Moment hierarchy for the spin-1/2 Heisenberg model on the martini lattice with centred triangles, J = (1, 1, 1)

Spins 1/2 sit on the infinite martini lattice with centred triangles. Its 2D cell has five sites (A1 to A3, B, C), and B(0,−1) is B shifted by (0,−1) cells. Each cell's nine bonds form three symmetry classes:
class 1, J₁ = 1: A1–A2, A1–A3, A2–A3 (making triangles)
class 2, J₂ = 1: A1–B(0,−1), A2–B, A3–B(−1,0) (making three-arm stars)
class 3, J₃ = 1: A1–C, A2–C, A3–C (spokes, making three-arm stars)
H = Σ J Sᵢ·Sⱼ counts each bond once, with ħ = 1. Bound the ground-state energy per site, e.

Bounds and proved ranges are rounded outwards (lower ends down, upper ends up), and a tiny safety margin can shift even round values. Gaps and percentages come from the printed numbers.

Let c₁, c₂, c₃ be the means of ⟨S·S⟩ over each class. Then e = 0.6 c₁ + 0.6 c₂ + 0.6 c₃. Adding angular momenta shows 3c₂ ≥ −5/4 on a three-arm star (B, A2, A1(0,1), A3(1,0)), 3c₁ ≥ −3/4 on a triangle (A1, A2, A3) and c₁ + 2c₃ ≥ −3/4 on a triangle (A1, A3, C). Multiplying by 0.2, 0.1 and 0.3 and summing gives e ≥ −0.5500.

Any state bounds e from above. These repeat a unit along the given cell vectors, perhaps with commuting or disjoint gates on top, so that interval arithmetic can evaluate them on the infinite lattice.
optimized unit | repeated by | e ≤
ten unentangled spins | (1,0) (1,−2) | −0.25 + 10⁻⁶
ten spins with 18 commuting gates exp(−iθSᶻSᶻ), one a bond, in local axes | (1,0) (1,−2) | −0.4095
one 15-site cluster | (1,1) (1,−2) | −0.4186
one 16-site and one 4-site cluster joined by one 4-site and two 3-site gates | (2,0) (0,2) | −0.4386

The matrix ⟨P†Q⟩ over any list of operators is positive semidefinite in every state. A ground state averaged over symmetries keeps its energy, so entries can be equated under translations and 6 point operations, and many vanish or coincide by spin symmetries and time reversal. Optimizing over the remaining entries, or moments, is a semidefinite program, whose dual certificate is verified in interval arithmetic. Lists are centred on A1, B and C, with 1 included, and reach is the sum of an operator's sites' distances from the centre, in bonds. For example, with A1, A2, B(0,−1) as sites 0 to 2, the matrix's real part, summed over components, includes
P \ Q | S₀ | S₁ | S₂ | iS₀×S₁ | iS₀×S₂
S₀ | 3/4 | c₁ | c₂ | −c₁ | −c₂
S₁ | c₁ | 3/4 | ⟨S₁·S₂⟩ | c₁ | 0
S₂ | c₂ | ⟨S₁·S₂⟩ | 3/4 | 0 | c₂
iS₀×S₁ | −c₁ | c₁ | 0 | 3/8 − (1/2)c₁ | (1/2)⟨S₁·S₂⟩
iS₀×S₂ | −c₂ | 0 | c₂ | (1/2)⟨S₁·S₂⟩ | 3/8 − (1/2)c₂

rung | operators added (how many at each centre) | moments | e ≥ | relative gap to −0.4386 | uncertified c₁, c₂, c₃ | seconds
1 | Sᵢ to reach 1 (5+4+4) | 6 | −0.7501 | 71% | −0.25, −0.75, −0.25 | <0.1
2 | Sᵢ to reach 6 (69+67+55) | 122 | −0.7501 | 71% | −0.25, −0.75, −0.25 | 0.1
3 | Sᵢ·Sⱼ on bonds to reach 6 (27+27+15) | 188 | −0.5853 | 33% | −0.16, −0.52, −0.29 | 0.2
4 | Sᵢ×Sⱼ on bonds to reach 7 (43+39+33) | 425 | −0.4848 | 11% | −0.17, −0.40, −0.24 | 0.5
5 | rank-2 SᵢSⱼ on bonds to reach 6 (27+27+15) | 425 | −0.4848 | 11% | −0.17, −0.40, −0.24 | 0.5
6 | products of spins two steps apart to reach 3 (33+36+27) | 762 | −0.4806 | 9.6% | −0.18, −0.39, −0.24 | 0.9
7 | three-spin products to reach 3 (44+48+28) | 1345 | −0.4690 | 6.9% | −0.17, −0.38, −0.23 | 3
8 | Sᵢ·Sⱼ on bonds to reach 9 (69+72+63); Sᵢ×Sⱼ on bonds to reach 12 (110+108+81); rank-2 SᵢSⱼ on bonds to reach 9 (69+72+63); products of spins two steps apart to reach 6 (120+126+108); three-spin products to reach 6 (104+120+76) | 4463 | −0.4662 | 6.3% | −0.16, −0.38, −0.23 | 51
Rank 2 is the symmetric traceless part of the tensor product, and pairs two steps apart get all three products. Three-spin products live on connected triples, as Sᵢ(Sⱼ·Sₖ) and Sᵢ·(Sⱼ×Sₖ). The levels of a three-arm star require 3c₂ ≥ −1.25, but rungs 1, 2 and 3 have −2.25, −2.25 and −1.56. Rung 4 has −1.20.

Starting from rung 7's −0.4690, each group of operators is either dropped or extended by one shell, and the extensions' gains were used to choose rung 8:
operators | e ≥ if dropped | next reach (how many) | moments | e ≥ if extended
Sᵢ | −0.4717 | 7 (95+88+88) | 1583 | −0.4690
Sᵢ·Sⱼ on bonds | −0.4690 | 7 (43+39+33) | 1435 | −0.4689
Sᵢ×Sⱼ on bonds | −0.4735 | 8 (57+42+51) | 1401 | −0.4688
rank-2 SᵢSⱼ on bonds | −0.4690 | 7 (43+39+33) | 1435 | −0.4690
products of spins two steps apart | −0.4693 | 4 (66+54+45) | 1604 | −0.4686
three-spin products | −0.4806 | 4 (60+48+52) | 1468 | −0.4688
Dropping three-spin products costs most, 0.0116 or 38% of that rung's gap. Of the extensions that were run, that of products of spins two steps apart gains most, 0.0004 or 1.3% of that rung's gap. Adding Sᵢ·Sⱼ on bonds gained 0.1648 at first, but none of that is lost by dropping them now.

Rung 8 raises the −0.5500 worked out above to −0.4662, with a separate certificate that isn't printed. So −0.4662 ≤ e ≤ −0.4386, which is 0.1886 to 0.2162 below the unentangled state's −0.25. Diagonalizing 20 sites with periods (2,−2) (1,1) gives an uncertified −0.4562. Minimizing and maximizing a mean under rung 7 and e ≤ −0.4386 bounds it too.
symmetry-averaged mean | rung 8, uncertified | best trial state | proved range
c₁ | −0.164 | −0.156 | −0.243 to −0.024
c₂ | −0.378 | −0.347 | −0.415 to −0.273
c₃ | −0.235 | −0.228 | −0.314 to −0.114
S·S on A1–A2(0,−1) (2 steps) | 0.171 | not run | 0.003 to 0.246
S·S on A1–B (2 steps) | 0.063 | not run | −0.052 to 0.130
S·S on A1–C(0,−1) (3 steps) | −0.080 | not run | −0.291 to 0.157
S·S on A1–A2(−1,0) (3 steps) | −0.045 | not run | not run
S·S on A1–A1(1,0) (4 steps) | −0.026 | not run | not run

At other values of the spin S, rung 7 and a state with commuting gates, its repeating unit and angles chosen afresh for each row, give these bounds, beside the rung's uncertified means, all divided by S²:
S | e/S² ≥ | e/S² ≤ | relative gap | c₁ | c₂ | c₃ | S·S on A1–A2(0,−1)
1 | −1.4383 | −1.2908 | 11% | −0.47 | −1.27 | −0.66 | 0.82
3/2 | −1.2874 | −1.1889 | 8.3% | −0.42 | −1.18 | −0.55 | 0.88
2 | −1.2134 | −1.1397 | 6.5% | −0.39 | −1.13 | −0.50 | 0.91
5/2 | −1.1696 | −1.1108 | 5.3% | −0.38 | −1.10 | −0.46 | 0.92
3 | −1.1407 | −1.0918 | 4.5% | −0.37 | −1.09 | −0.44 | 0.94